Stacking of close-packed layers, with J₁, J₂, J₄ and K

An infinite stack of close-packed layers has each layer in position A, B or C, unlike the one below. Let σᵢ = +1 if the step to layer i is A→B, B→C or C→A, and −1 otherwise. The energy is the sum over i of w = −J₁σᵢ₋₁σᵢ − J₂σᵢ₋₂σᵢ − J₄σᵢ₋₄σᵢ − Kσᵢ₋₃σᵢ₋₂σᵢ₋₁σᵢ. Bound the least energy per layer, E₀, over all sequences, for (J₁, J₂, J₄, K) = (−1, 4, −2, −2), (−3, 7, −3, −5) and (−4, −3, −2, −3).

Call a layer h if its two neighbours have the same position, and c otherwise. Then σ changes sign exactly at the h layers, so the letters fix every term. A sequence is a walk v → v′ on 8 states, the last three symbols, and w(x) is the cost of appending x. For any function u, u(v′) − u(v) telescopes, so E₀ ≥ min [w + u(v′) − u(v)] over all steps. Any cycle's mean cost is an upper bound, and the best u reaches the minimum mean cycle.

For (−1, 4, −2, −2), no step is cheaper than appending h to hch, so E₀ ≥ −1 − 4 − 2 − 2 = −9. Let fₖ(v) = min [w + fₖ₋₁(v′)], with f₀ = 0, be the least cost of k steps from v.

v | w(c) | w(h) | f₁ | f₂ | f₃ | f₄ | f₅
ccc | 1 | −1 | −1 | −6 | −11 | −12 | −13
cch | 5 | −5 | −5 | −10 | −11 | −12 | −15
chc | −7 | 7 | −7 | −10 | −11 | −16 | −21
chh | 5 | −5 | −5 | −6 | −7 | −10 | −15
hcc | −3 | 3 | −3 | −4 | −9 | −14 | −15
hch | 9 | −9 | −9 | −14 | −15 | −16 | −19
hhc | −3 | 3 | −3 | −6 | −11 | −12 | −17
hhh | 1 | −1 | −1 | −2 | −5 | −10 | −11

Cutting the walk into free pieces of k steps gives E₀ ≥ min fₖ/k = −9, −7, −5, −4, −21/5. Karp's algorithm finds the cycle (ccchhh) = 12H, which gives E₀ ≤ −8/3, leaving gaps of 59%, 41%, 22%, 13%, 14%. Gaps are relative to the full range of the energy per layer, from the minimum to the maximum mean cycle, 32/3. Take u = min [fₖ + (8/3)k] over k = 0 to 5. Then no excess Δ = w + u(v′) − u(v) + 8/3 is negative:

v | u | Δ(c) | Δ(h)
ccc | −3 | 11/3 | 0
cch | −14/3 | 14/3 | 0
chc | −23/3 | 0 | 26/3
chh | −7/3 | 19/3 | 0
hcc | −10/3 | 0 | 13/3
hch | −26/3 | 38/3 | 0
hhc | −11/3 | 0 | 2/3
hhh | 0 | 0 | 5/3

Δ vanishes along hhh → hhc → hcc → ccc → cch → chh → hhh, which repeats (ccchhh), the polytype 12H with layers ABCABABACBAB, so E₀ = (J₄ + K − J₂)/3 = −8/3. No other cycle ties. A cheapest fault, …(ccchhh) chhh (ccchhh)…, pays 2/3 on hhc → hch. Now vary K alone. As E₀ is concave, certificates at the crossings and limits (not shown) prove the whole table.

a ground state | E₀ | range
(cchh) = 12R | 2 + K | K ≤ −13/2
(cchhh) = 10H | (3K − 3)/5 | −13/2 ≤ K ≤ −21/4
(ccchhh) = 12H | (K − 6)/3 | −21/4 ≤ K ≤ −3/2
(chhh) = 8H | −5/2 | −3/2 ≤ K ≤ −1/2
(h) = 2H | −3 − K | K ≥ −1/2

For (−3, 7, −3, −5), no step is cheaper than appending h to hch, so E₀ ≥ −3 − 7 − 3 − 5 = −18.

v | w(c) | w(h) | f₁ | f₂ | f₃ | f₄ | f₅
ccc | 4 | −4 | −4 | −16 | −24 | −26 | −28
cch | 12 | −12 | −12 | −20 | −22 | −24 | −30
chc | −12 | 12 | −12 | −14 | −22 | −30 | −38
chh | 8 | −8 | −8 | −10 | −12 | −18 | −26
hcc | −2 | 2 | −2 | −10 | −18 | −26 | −28
hch | 18 | −18 | −18 | −26 | −28 | −30 | −36
hhc | −6 | 6 | −6 | −12 | −20 | −24 | −32
hhh | 2 | −2 | −2 | −4 | −10 | −18 | −22

So E₀ ≥ min fₖ/k = −18, −13, −28/3, −15/2, −38/5. Karp's algorithm finds the cycle (ccchhh) = 12H, which gives E₀ ≤ −5, leaving gaps of 65%, 40%, 22%, 13%, 13%. Gaps are relative to the full range, 20. Take u = min [fₖ + 5k] over k = 0 to 5. Then no excess Δ = w + u(v′) − u(v) + 5 is negative:

v | u | Δ(c) | Δ(h)
ccc | −9 | 9 | 0
cch | −10 | 14 | 0
chc | −13 | 0 | 14
chh | −3 | 9 | 0
hcc | −6 | 0 | 3
hch | −16 | 26 | 0
hhc | −7 | 0 | 2
hhh | 0 | 0 | 3

Δ vanishes along hhh → hhc → hcc → ccc → cch → chh → hhh, which repeats (ccchhh), the polytype 12H with layers ABCABABACBAB, so E₀ = (J₄ + K − J₂)/3 = −5. No other cycle ties. A cheapest fault, …(ccchhh) chhh (ccchhh)…, pays 2 on hhc → hch. Now vary K alone.

a ground state | E₀ | range
(cchh) = 12R | 3 + K | K ≤ −11
(cchhh) = 10H | (3K − 7)/5 | −11 ≤ K ≤ −29/4
(ccchhh) = 12H | (K − 10)/3 | −29/4 ≤ K ≤ −7/2
(chhh) = 8H | −9/2 | −7/2 ≤ K ≤ −5/2
(h) = 2H | −7 − K | K ≥ −5/2

For (−4, −3, −2, −3), no step is cheaper than appending h to ccc, so E₀ ≥ −4 − 3 − 2 − 3 = −12.

v | w(c) | w(h) | f₁ | f₂ | f₃ | f₄
ccc | 12 | −12 | −12 | −14 | −14 | −20
cch | 2 | −2 | −2 | −2 | −8 | −14
chc | 2 | −2 | −2 | −8 | −8 | −14
chh | 0 | 0 | 0 | −6 | −12 | −16
hcc | 8 | −8 | −8 | −10 | −10 | −16
hch | 6 | −6 | −6 | −6 | −12 | −18
hhc | 6 | −6 | −6 | −12 | −12 | −18
hhh | −4 | 4 | −4 | −10 | −16 | −16

So E₀ ≥ min fₖ/k = −12, −7, −16/3, −5. Karp's algorithm finds the cycle (chh) = 9R, which gives E₀ ≤ −4, leaving gaps of 50%, 19%, 8.3%, 6.3%. Gaps are relative to the full range, 16. Take u = min [fₖ + 4k] over k = 0 to 4. Then no excess Δ = w + u(v′) − u(v) + 4 is negative:

v | u | Δ(c) | Δ(h)
ccc | −8 | 16 | 0
cch | 0 | 6 | 2
chc | 0 | 2 | 0
chh | 0 | 0 | 0
hcc | −4 | 8 | 0
hch | −2 | 12 | 0
hhc | −4 | 10 | 0
hhh | −4 | 0 | 8

Δ vanishes along chh → hhc → hch → chh, which repeats (chh), the polytype 9R with layers ABCBCACAB, so E₀ = (J₁ + J₂ + J₄ + K)/3 = −4. Other cycles, such as (chhh) = 8H, have no excess either. In all, 5 steps on 4 states lie on such cycles. The largest eigenvalue of their adjacency matrix is the root 1.2207 of x⁴ − x − 1, whose logarithm, 0.199, is the residual entropy per layer. Now vary K alone.

a ground state | E₀ | range
(cchh) = 12R | 2 + K | K ≤ −15/2
(chh) = 9R | (K − 9)/3 | −15/2 ≤ K ≤ −3
(chhh) = 8H | −4 | −3 ≤ K ≤ 3
(ch) = 4H | −1 − K | K ≥ 3